Landau levels with both Rashba and Dresselhaus coupling

An electron in the continuum plane has H = ½π² + 0.4(σ_xπ_y − σ_yπ_x) + 0.1(σ_xπ_x − σ_yπ_y) − 0.2σ_z, with π = p + (−y, x) for a field B = 2, Pauli matrices σ and ħ = m = e = 1. With n the Landau index, the parity (−1)ⁿσ_z is conserved. Enclose E, the third Landau level of parity +1.

Bounds, including intermediate ones, are rounded outwards (lower ones down, upper ones up). Relative gaps and percentages come from the printed numbers.

The state (n, σ_z) has energy 2(n + ½) − 0.2σ_z. The Rashba term joins (n, ↑) to (n + 1, ↓), with the squared element 2·2·0.4²(n + 1) = 0.64(n + 1). The Dresselhaus term joins (n, ↓) to (n + 1, ↑), with 0.04(n + 1). The sector is a chain with energies aᵢ and bonds bᵢ from i to i + 1:
i | n, spin | aᵢ | bᵢ²
0 | 0, ↑ | 0.8 | 0.64
1 | 1, ↓ | 3.2 | 0.08
2 | 2, ↑ | 4.8 | 1.92
3 | 3, ↓ | 7.2 | 0.16
4 | 4, ↑ | 8.8 | 3.2
5 | 5, ↓ | 11.2 | 0.24
6 | 6, ↑ | 12.8 | 4.48
7 | 7, ↓ | 15.2 | 0.32

Cutting the chain gives upper bounds. For lower bounds, Cauchy–Schwarz trades each bond b of the tail for shifts −w and −b²/w of its two sites. If the tail then stays above ε, there are at most as many levels below ε as negative pivots dᵢ = aᵢ − ε − bᵢ²/dᵢ₊₁.

Keep 3 sites, with w alternating between 0.66 and 0.041 from b₂ on. Site 3 becomes 7.2 − 0.041 − 1.92/0.66 ≥ 4.24, and site 4 becomes 8.8 − 0.66 − 0.16/0.041 ≥ 4.23. Every two sites these rise by 2.1 and 2.0. At ε = 4.23:
  d₂ = 0.57 − 0.66 ≈ −0.0900
  d₁ = −1.03 + 0.08/0.0900 ≈ −0.141
  d₀ = −3.43 + 0.64/0.141 ≈ 1.1
With two negative pivots, E ≥ 4.23. The plain cut at ε = 4.86 has
  d₂ = −0.06
  d₁ = −1.66 + 0.08/0.0600 ≈ −0.327
  d₀ = −4.06 + 0.64/0.327 ≈ −2.1
With three negative pivots, E ≤ 4.86.

Keep 6 sites, with w alternating between 0.03 and 0.41 from b₅ on. Site 6 becomes 12.8 − 0.41 − 0.24/0.03 ≥ 4.3900000, and site 7 becomes 15.2 − 0.03 − 4.48/0.41 ≥ 4.2431707. Every two sites these rise by 1.3 and 0.88. At ε = 4.2372925:
  d₅ = 6.9627075 − 0.03 ≈ 6.9327075
  d₄ = 4.5627075 − 3.2/6.9327075 ≈ 4.1011273742
  d₃ = 2.9627075 − 0.16/4.1011273742 ≈ 2.923693837316
  d₂ = 0.5627075 − 1.92/2.923693837316 ≈ −0.09399600825
  d₁ = −1.0372925 + 0.08/0.09399600825 ≈ −0.186192528
  d₀ = −3.4372925 + 0.64/0.186192528 ≈ 0.0000098
With two negative pivots, E ≥ 4.2372925. The plain cut at ε = 4.2372958 has
  d₅ = 6.9627042
  d₄ = 4.5627042 − 3.2/6.9627042 ≈ 4.10311265
  d₃ = 2.9627042 − 0.16/4.10311265 ≈ 2.923709414
  d₂ = 0.5627042 − 1.92/2.923709414 ≈ −0.0939958095
  d₁ = −1.0372958 + 0.08/0.0939958095 ≈ −0.18619403
  d₀ = −3.4372958 + 0.64/0.18619403 ≈ −0.000021
With three negative pivots, E ≤ 4.2372958.

In exact arithmetic, with gaps relative to the cyclotron energy 2:
sites | first w | lower | upper | relative gap | seconds
3 | 0.66 | 4.23 | 4.86 | 0.32 | 0.04
4 | 0.04 | 4.2371 | 4.2438 | 0.0034 | 0.03
5 | 0.47 | 4.23727 | 4.23796 | 3.5e-4 | 0.03
6 | 0.03 | 4.2372925 | 4.2372958 | 1.7e-6 | 0.04
8 | 0.027 | 4.23729260317 | 4.23729260357 | 2.0e-10 | 0.03

The eigenstate's weights on sites 0 to 5 are about 0.00445, 0.08221, 0.74443, 0.16721, 0.00159 and 1.1e-4 (uncertified). They give ⟨σ_z⟩ ≈ 0.501. Second-order perturbation theory from site 2 gives 4.8 + 0.08/1.6 − 1.92/2.4 ≈ 4.050, which is below the best lower bound by 9.4% of 2.

The first three levels of each parity:
parity | level | lower | upper
+1 | 1 | 0.55606 | 0.55607
+1 | 2 | 3.36375 | 3.36376
+1 | 3 | 4.23729 | 4.23730
−1 | 1 | 1.16949 | 1.16950
−1 | 2 | 2.37595 | 2.37596
−1 | 3 | 5.48451 | 5.48452
The ground level has parity +1, and the first gap lies between 0.61342 and 0.61344, against 0.4 without spin–orbit coupling.